Is there a gap in a qubit chain with the moves 0010 ↔ 1000 and 0110 ↔ 1001?

Each site of an infinite chain has the states |0⟩, |1⟩, and H = Σhᵢ, where hᵢ acts on 4 consecutive sites as P₁ + P₂ + 2P₃, with orthogonal projectors on
P₁: 2|0010⟩ − |1000⟩
P₂: 3|0110⟩ + 2|1001⟩
P₃: the span of |0111⟩, |1010⟩
Bound Δ, the infimum of the positive spectrum over all finite defects and domain walls between zero-energy states.

All bounds are rounded outwards (lower ones down, upper ones up). The percentage width comes from the printed bounds, as does the percentage after “at least”, which is rounded down.

The moves conserve the count N(1). Up to period 3, the repeating patterns on which no term acts are 0 and 1.

Upper bounds. H maps a finite defect in such patterns only to other shapes and positions of it, and any positive level among these is at least Δ (z is the Bloch phase per step, tried at ±1). A search of hundreds of defects for low levels gave these examples:
- …000 111100 111… and …000 1110110 111… form a closed class, which stays in place. On it 13H = [[56,6], [6,61]]. Here the lowest level is 4.
- …000 111… cannot move. On it H = 2.
- …000 1 000… only hops, in steps of 2. On it 5H = 5 − 2z − 2z⁻¹. At z = 1 this is 1/5.
- …111 000… reaches more than 1000 shapes. Keeping 3, 10, 40, 200, 1000 of them, always adding the narrowest neighbour (widths up to 3, 6, 9, 11, 13), and minimizing ⟨H²⟩/⟨H⟩, which ignores zero modes, gives Δ ≤ 0.459, 0.182, 0.0396, 0.0201, 0.0149.

On 5 sites, h₁+h₂ splits the strings on which it acts into connected classes:
00010 01000 (and 5 more with this spectrum): [[4,−2], [−2,1]]/5, eigenvalues 0, 1
00111 (and 7 more with this spectrum): 2
01100 10010 11000: [[45,30,0], [30,72,−26], [0,−26,13]]/65, characteristic polynomial x(65x² − 130x + 49), eigenvalues 0, (65 − 4√65)/65, (65 + 4√65)/65

On 7 sites, h₁+h₂+h₃+h₄ has these lowest classes:
0001100 0010010 0011000 0100100 0110000 1000010 1001000 1100000: [[45,30,0,0,0,0,0,0], [30,124,−26,0,0,−26,0,0], [0,−26,58,30,0,0,0,0], [0,0,30,72,−26,0,0,0], [0,0,0,−26,58,0,30,0], [0,−26,0,0,0,65,−26,0], [0,0,0,0,30,−26,85,−26], [0,0,0,0,0,0,−26,13]]/65, eigenvalues 0.000967, 0.281, 0.512, 0.684, …
0010110 0011001 0100101 0110001 1000110 1001001 1100001: [[97,30,0,0,−26,0,0], [30,65,30,0,0,0,0], [0,30,72,−26,0,0,0], [0,0,−26,58,0,30,0], [−26,0,0,0,58,30,0], [0,0,0,30,30,92,−26], [0,0,0,0,0,−26,13]]/65, eigenvalues 0.00138, 0.293, 0.636, 0.705, …
0110100 1001100 1010010 1011000 1100100 1110000: [[175,30,0,0,0,0], [30,65,30,0,0,0], [0,30,202,−26,0,0], [0,0,−26,58,30,0], [0,0,0,30,72,−26], [0,0,0,0,−26,13]]/65, eigenvalues 0.00962, 0.581, 0.811, 1.53, …
1010110 1011001 1100101 1110001: [[175,30,0,0], [30,65,30,0], [0,30,72,−26], [0,0,−26,13]]/65, characteristic polynomial 845x⁴ − 4225x³ + 6047x² − 2411x + 32, eigenvalues 0.0137, 0.640, 1.53, 2.82

Lower bounds. Let εₘ be the least nonzero level of m consecutive terms with open ends. Terms more than 3 apart commute, so their products are ≥ 0, and ‖h‖ ≤ 2. Squaring the block and adding its translates, as Knabe did, then gives Δ ≥ (mεₘ − 3² × 2)/(m − 3), which no length below makes positive. More flexibly, a semidefinite program makes Σᵢⱼhᵢhⱼ/(m − |i − j|) − γΣhᵢ/m + Y⊗1 − 1⊗Y ≥ 0 on the block, where Y acts on the excited states of m − 1 terms, within each class of strings that they connect. Over all translates Y cancels and only distant products are missing, so H² ≥ γH and Δ ≥ γ.
m | largest matrix | εₘ ≥ | in the class of | unknowns in Y | γ | seconds
4 | 8 | 0.000966 | 0001100 | 64 | fails (≈ −0.97) | 0.1
5 | 14 | 0.000997 | 00001100 | 229 | fails (≈ −0.18) | 0.2
6 | 20 | 0.00101 | 000101101 | 702 | fails (≈ −0.0041) | 0.5
7 | 40 | 0.00106 | 0000001100 | 2107 | 0.00780 | 6
8 | 75 | 0.00106 | 00000101101 | 6521 | 0.0119 | 68
9 | 125 | 0.00106 | 000000010110 | – | not run | 0.6

What mattered at m = 7. Each version of that inequality is limited by a worst block state (uncertified), whose products at distance 0, 1, … add up to about the best γ, in units of its energy. With Y = 0 it has ≈0, ≈0, ≈0, 36, 5, 2, 57% of its energy on successive terms, whereas Y forces equal shares.
version | % of its energy in the leading parts of h | products by distance | γ
Y = 0 | P₁: 58, P₃: 35, P₂: 7 | 1.354, 0.010, −0.259, −1.965, ≈0, ≈0, ≈0 | none
no products beyond distance 3 | P₁: 69, P₃: 19, P₂: 12 | 1.191, −0.035, −0.390, −0.836 | none
full | P₁: 69, P₃: 18, P₂: 13 | 1.1777, −0.0510, −0.3558, −0.8095, 0.0073, 0.0385, 0.0006 | 0.00780

So 0.0119 ≤ Δ ≤ 0.0149, a width of 20% of the upper bound. The level ε₉ ≤ 0.00107, with 30, 12, 6, 47, 2, 3, <1, <1, ≈0% of its energy on successive terms, lies at least 91% below Δ: the ends put it inside the bulk gap.